Bounds from concavity in the site-dependent Hubbard model on a chain with triangles, four-rings and five sites per cell at n = 1

Spin-½ electrons move on an infinite one-dimensional lattice with sites A, B, C, D and E in each cell. Each cell's bonds, with the far end's cell offset in brackets, are of four types:
  α: A–B, A–D, B–E, D–E
  β: A–C, C–E
  γ: B–D
  δ: A–C(1), C–E(1)
Coordination numbers are 4 for A, C and E, and 3 for B and D.

  H = −Σ_bonds t T_ij + Σ_sites U d_i,

with T_ij = Σ_σ (c†_iσ c_jσ + h.c.), n_i = n_i↑ + n_i↓ and d_i = n_i↑ n_i↓. Here t = 1; U = 12 on A and E; U = 0 on B, C and D. There is n = 1 electron per site, and e is the ground-state energy per site. Let x = 12 be the value of U where it is not zero. What do energy bounds at other values of x prove about w = ⟨∂H/∂x⟩ per site, in any ground state at x = 12?

Bounds on e and w are rounded outwards (lower ones down, upper ones up). Gaps come from the printed numbers.

Here w = 0.4⟨d_i on A and E⟩, averaged over equivalent terms. The ground state at x = 12 is a trial state at any other x, so e(x) ≤ e(12) + (x − 12)w. A lower bound at a larger x therefore limits w from below, and one at a smaller x from above.

Lower bounds come from Anderson's argument. In a symmetry-averaged state equivalent terms have equal means, so one cell of H − μ Σ n_i has the same mean as any cluster operator h with the same total coefficient for each type of term. That mean is at least the lowest level of h over all particle numbers, or the sum of these if several clusters share h. The equivalent sites are A ~ E and B ~ D. The coefficients are optimized on the sites A0 B0 C0 D0 (I) and A0 C0 C1 E1 (II), and then on A0 C0 A1 B1 C1 D1 E1 E2, there with T_ij and S_i·S_j allowed on further pairs (S_i the spin at i), in 11 s a point. Sites are named by position, so B1 is site B of cell 1. Upper bounds are from matrix-product states of bond dimension up to 56. The gap between the two is given relative to the energy that the upper bound gains over uncorrelated sites, filled at random so as to minimize just the on-site terms. These have energy 0.

At x = 12, with sites numbered from 1 as listed, the coefficients on four sites, at μ = 1, round to
  h on I = −4(T_12 + T_14)/2 − 0.48 T_13 − T_24 + 14.18 d_1 − 0.81 n_1 − 2(n_2 + n_4)/2 + 0.04 n_3.
  h on II = −1.52(T_12 + T_34)/2 − 2(T_13 + T_24)/2 + 9.82(d_1 + d_4)/2 − 1.19(n_1 + n_4)/2 − 1.04(n_2 + n_3)/2.
With 0, 1, 2, … electrons the lowest levels are about 0.00, −4.32, −7.832, −7.837, −7.841, −7.841, −7.841, −5.25, 8.64 on I; 0.00, −2.32, −4.35, −4.95, −5.545, −5.39, −3.98, 0.47, 5.36 on II. The proved minima give e ≥ [−7.8406 − 5.5453 + 1 × 5]/5 ≥ −1.678. A separate certificate, not shown, has less rounded coefficients, and its own minima over all particle numbers give −1.677.

At x = 24, the coefficients on four sites, at μ = 1, round to
  h on I = −4(T_12 + T_14)/2 − 0.55 T_13 − T_24 + 28.22 d_1 − 0.85 n_1 − 2(n_2 + n_4)/2 + 0.05 n_3.
  h on II = −1.45(T_12 + T_34)/2 − 2(T_13 + T_24)/2 + 19.78(d_1 + d_4)/2 − 1.15(n_1 + n_4)/2 − 1.05(n_2 + n_3)/2.
The levels are about 0.00, −4.34, −7.708, −7.713, −7.717, −7.717, −7.717, −5.03, 22.62 on I; 0.00, −2.28, −4.20, −4.80, −5.401, −5.10, −3.57, 5.77, 15.38 on II. The proved minima give e ≥ [−7.7168 − 5.4007 + 1 × 5]/5 ≥ −1.624.

The table's other lower bounds, including all those on 8 sites, come from separate certificates that are not shown. Unless stated otherwise, what follows uses the better lower bound in each row.
x | lower bound, 4 sites | lower bound, 8 sites | upper bound | gap
0 | −2.002 | −1.638 | – | –
3 | −1.822 | −1.397 | – | –
6 | −1.746 | −1.331 | −1.235 | 7.8%
9 | −1.705 | −1.299 | – | –
12 | −1.677 | −1.279 | −1.198 | 6.8%
18 | −1.644 | −1.256 | – | –
24 | −1.624 | −1.243 | −1.170 | 6.2%
36 | −1.601 | −1.229 | – | –
48 | −1.589 | −1.221 | – | –

The chords from x = 12 are:
  to 0: w ≤ (−1.198 + 1.638)/12 ≤ 0.037
  to 3: w ≤ (−1.198 + 1.397)/9 ≤ 0.023
  to 6: w ≤ (−1.198 + 1.331)/6 ≤ 0.023
  to 9: w ≤ (−1.198 + 1.299)/3 ≤ 0.034
  to 18: w ≥ (−1.256 + 1.198)/6 ≥ −0.010
  to 24: w ≥ (−1.243 + 1.198)/12 ≥ −0.004
  to 36: w ≥ (−1.229 + 1.198)/24 ≥ −0.002
  to 48: w ≥ (−1.221 + 1.198)/36 ≥ −0.001
So −0.001 ≤ w ≤ 0.023, from x = 48 and 3. The trial state has 0.004 (uncertified). With four sites the range is −0.011 to 0.067. The short chord to 18 is not the best, and over so small a step the gap 0.081 amounts to 0.014 in w. The lower limit adds nothing to the obvious w ≥ 0.

At x = 6 the best chords go to 48 and 3: w ≥ (−1.221 + 1.235)/42 ≥ 0.000 and w ≤ (−1.235 + 1.397)/3 ≤ 0.054, against 0.010 in the trial state.
At x = 24 the best chords go to 48 and 9: w ≥ (−1.221 + 1.170)/24 ≥ −0.003 and w ≤ (−1.170 + 1.299)/15 ≤ 0.009, against 0.001 in the trial state.
These two ranges overlap, so they do not prove that w changes at all. Concavity also fills in the table: e(15) is at least the average of −1.279 and −1.256, so at least −1.268, and at most −1.198 + 3 × (0.023) ≤ −1.129.